Counting the levels of the Debye-screened Cornell potential for bottomonium

In the continuum in three dimensions, H = −0.2∇² + V(r), in GeV and GeV⁻¹, for two quarks of mass 5, with V(r) = −0.5e^(−0.1r)/r + 2(1 − e^(−0.1r)). For E = 1.3, 1.1 and 0.8, limit the number N(ℓ) of levels below E with angular momentum ℓ, and the total Σ(2ℓ + 1)N(ℓ).

Limits and their constants are rounded outwards to the digits shown (lower ones down, upper ones up), before being turned into whole counts. The tables' limits and the percentages come from the printed numbers.

In t = ln r, N(ℓ) counts the levels of −d²/dt² − q below −λ², where λ = ℓ + ½ and q = r²(E − V)/0.2. At E = 1.3, q = 2.5r(1 + 4r)e^(−0.1r) − 3.5r², which peaks at r ≈ 6.6 and vanishes at 10.7. As q ≤ 81.21 ≤ 9.5², only ℓ ≤ 8 can count (Hardy). Each nodal interval needs its own share of ∫q₊^p dt, where q₊ = max(q, 0) (Bargmann for p = 1, otherwise Glaser–Martin–Grosse–Thirring):
∫q₊ dt ≈ 106.041, times 1/2, gives N ≤ 53.03/λ
∫q₊² dt ≈ 5795.7, times 3/16, gives N ≤ 1087/λ³
∫q₊⁴ dt ≈ 2.64656×10⁷, times 945/8192, gives N ≤ 3053000/λ⁷
∫√q₊ dt ≈ 18.786, times 2/π, gives N ≤ 11.96, as V is monotonic (Calogero–Cohn)
Solvable wells in t, with y ∝ r^b, give both limits. Morse's c + A(2y − y²) has ⌈(√A − √(λ² − c))/|b| − ½⌉ levels. Pöschl and Teller's c + Ay/(1 + y)² has ⌈(√(A + b²/4) − 2√(λ² − c))/b − ½⌉ levels. A negative count means none. Interval arithmetic proves:
(a) Aimed at ℓ = 0, y = (r/6.6)^(3/2) allows q ≥ −0.55 + 73(2y − y²), so N ≥ ⌈5.196 − 2√(λ² + 0.55)/3⌉.
(b) Aimed at ℓ = 6, y = (r/6)⁴ allows q ≤ 27.32 + 248y/(1 + y)², so N ≤ ⌈3.469 − √(λ² − 27.32)/2⌉ for λ² > 27.32.
(c) Aimed at ℓ = 0, y = r/6.1 allows q ≤ 83(2y − y²), so N ≤ ⌈8.611 − λ⌉.
The table has the three integral limits that depend on λ, which are to be rounded down, and the lettered ones, which are to be rounded up. Then come the range that all the limits prove, Calogero and Cohn's included, and the true N from a validated node count.
ℓ | p=1 | p=2 | p=4 | (a) | (b) | (c) | proved | N
0 | 106.1 | 8700 | 391000000 | 4.59 | none | 8.12 | 5–9 | 6
1 | 35.4 | 323 | 179000 | 4.08 | none | 7.12 | 5–8 | 5
2 | 21.3 | 69.6 | 5010 | 3.45 | none | 6.12 | 4–7 | 4
3 | 15.2 | 25.4 | 475 | 2.81 | none | 5.12 | 3–6 | 4
4 | 11.8 | 11.93 | 81.8 | 2.15 | none | 4.12 | 3–5 | 3
5 | 9.65 | 6.54 | 20.1 | 1.49 | 2.62 | 3.12 | 2–3 | 2
6 | 8.16 | 3.96 | 6.23 | 0.83 | 1.54 | 2.12 | 1–2 | 2
7 | 7.08 | 2.58 | 2.29 | 0.17 | 0.78 | 1.12 | 1 | 1
8 | 6.24 | 1.77 | 0.96 | −0.50 | 0.12 | 0.12 | 0 | 0
The total, 159, is bracketed by 5 + 15 + 20 + 21 + 27 + 22 + 13 + 15 = 138 and 9 + 24 + 35 + 42 + 45 + 33 + 26 + 15 = 229. For ℓ ≤ 8, Bargmann alone allows 930, and all the integrals 410. Numerically, as λ rises from ½, N drops at λ ≈ 0.55, 2.06, 3.64, 5.21, 6.76 and 8.27. These have Σλ ≈ 26.49 and Σλ³ ≈ 1073, which are 50% and 99% of their Lieb–Thirring limits, 53.03 and 1087.

At E = 1.1, q = 2.5r(1 + 4r)e^(−0.1r) − 4.5r², which peaks at r ≈ 5.2 and vanishes at 8.28. As q ≤ 46.82 ≤ 7.5², only ℓ ≤ 6 can count. The integrals are about 61.127, 1908.9, 2884800 and 14.472, so N ≤ 30.57/λ, 358.0/λ³, 332800/λ⁷ and 9.22.
(a) Aimed at ℓ = 0, y = (r/5.2)^(3/2) allows q ≥ −0.06 + 42(2y − y²), so N ≥ ⌈3.820 − 2√(λ² + 0.06)/3⌉.
(b) Aimed at ℓ = 4, y = (r/4.6)⁴ allows q ≤ 14.31 + 156y/(1 + y)², so N ≤ ⌈2.663 − √(λ² − 14.31)/2⌉ for λ² > 14.31.
(c) Aimed at ℓ = 0, y = r/5.2 allows q ≤ 47(2y − y²), so N ≤ ⌈6.356 − λ⌉.
ℓ | p=1 | p=2 | p=4 | (a) | (b) | (c) | proved | N
0 | 61.2 | 2870 | 42600000 | 3.44 | none | 5.86 | 4–6 | 4
1 | 20.4 | 107 | 19500 | 2.80 | none | 4.86 | 3–5 | 3
2 | 12.3 | 22.92 | 546 | 2.14 | none | 3.86 | 3–4 | 3
3 | 8.74 | 8.35 | 51.8 | 1.48 | none | 2.86 | 2–3 | 2
4 | 6.80 | 3.93 | 8.91 | 0.81 | 1.45 | 1.86 | 1–2 | 2
5 | 5.56 | 2.16 | 2.19 | 0.14 | 0.67 | 0.86 | 1 | 1
6 | 4.71 | 1.31 | 0.68 | −0.52 | 0.03 | −0.14 | 0 | 0
The total, 71, is bracketed by 4 + 9 + 15 + 14 + 9 + 11 = 62 and 6 + 15 + 20 + 21 + 18 + 11 = 91.

At E = 0.8, q = 2.5r(1 + 4r)e^(−0.1r) − 6r², which peaks at r ≈ 3.5 and vanishes at 5.55. As q ≤ 19 ≤ 4.5², only ℓ ≤ 3 can count. The integrals are about 25.558, 318.98, 78757 and 9.6836, so N ≤ 12.78/λ, 59.81/λ³, 9086/λ⁷ and 6.17.
(a) Aimed at ℓ = 0, y = (r/3.5)^(3/2) allows q ≥ −0.28 + 19(2y − y²), so N ≥ ⌈2.405 − 2√(λ² + 0.28)/3⌉.
(b) Aimed at ℓ = 2, y = (r/3.1)³ allows q ≤ 3.28 + 68y/(1 + y)², so N ≤ ⌈2.294 − 2√(λ² − 3.28)/3⌉ for λ² > 3.28.
(c) Aimed at ℓ = 0, y = r/3.5 allows q ≤ 19(2y − y²), so N ≤ ⌈3.859 − λ⌉.
ℓ | p=1 | p=2 | p=4 | (a) | (b) | (c) | proved | N
0 | 25.6 | 479 | 1170000 | 1.91 | none | 3.36 | 2–4 | 3
1 | 8.52 | 17.8 | 532 | 1.34 | none | 2.36 | 2–3 | 2
2 | 5.12 | 3.83 | 14.9 | 0.70 | 1.15 | 1.36 | 1–2 | 1
3 | 3.66 | 1.40 | 1.42 | 0.04 | 0.30 | 0.36 | 1 | 1
The total, 21, is bracketed by 2 + 6 + 5 + 7 = 20 and 4 + 9 + 10 + 7 = 30.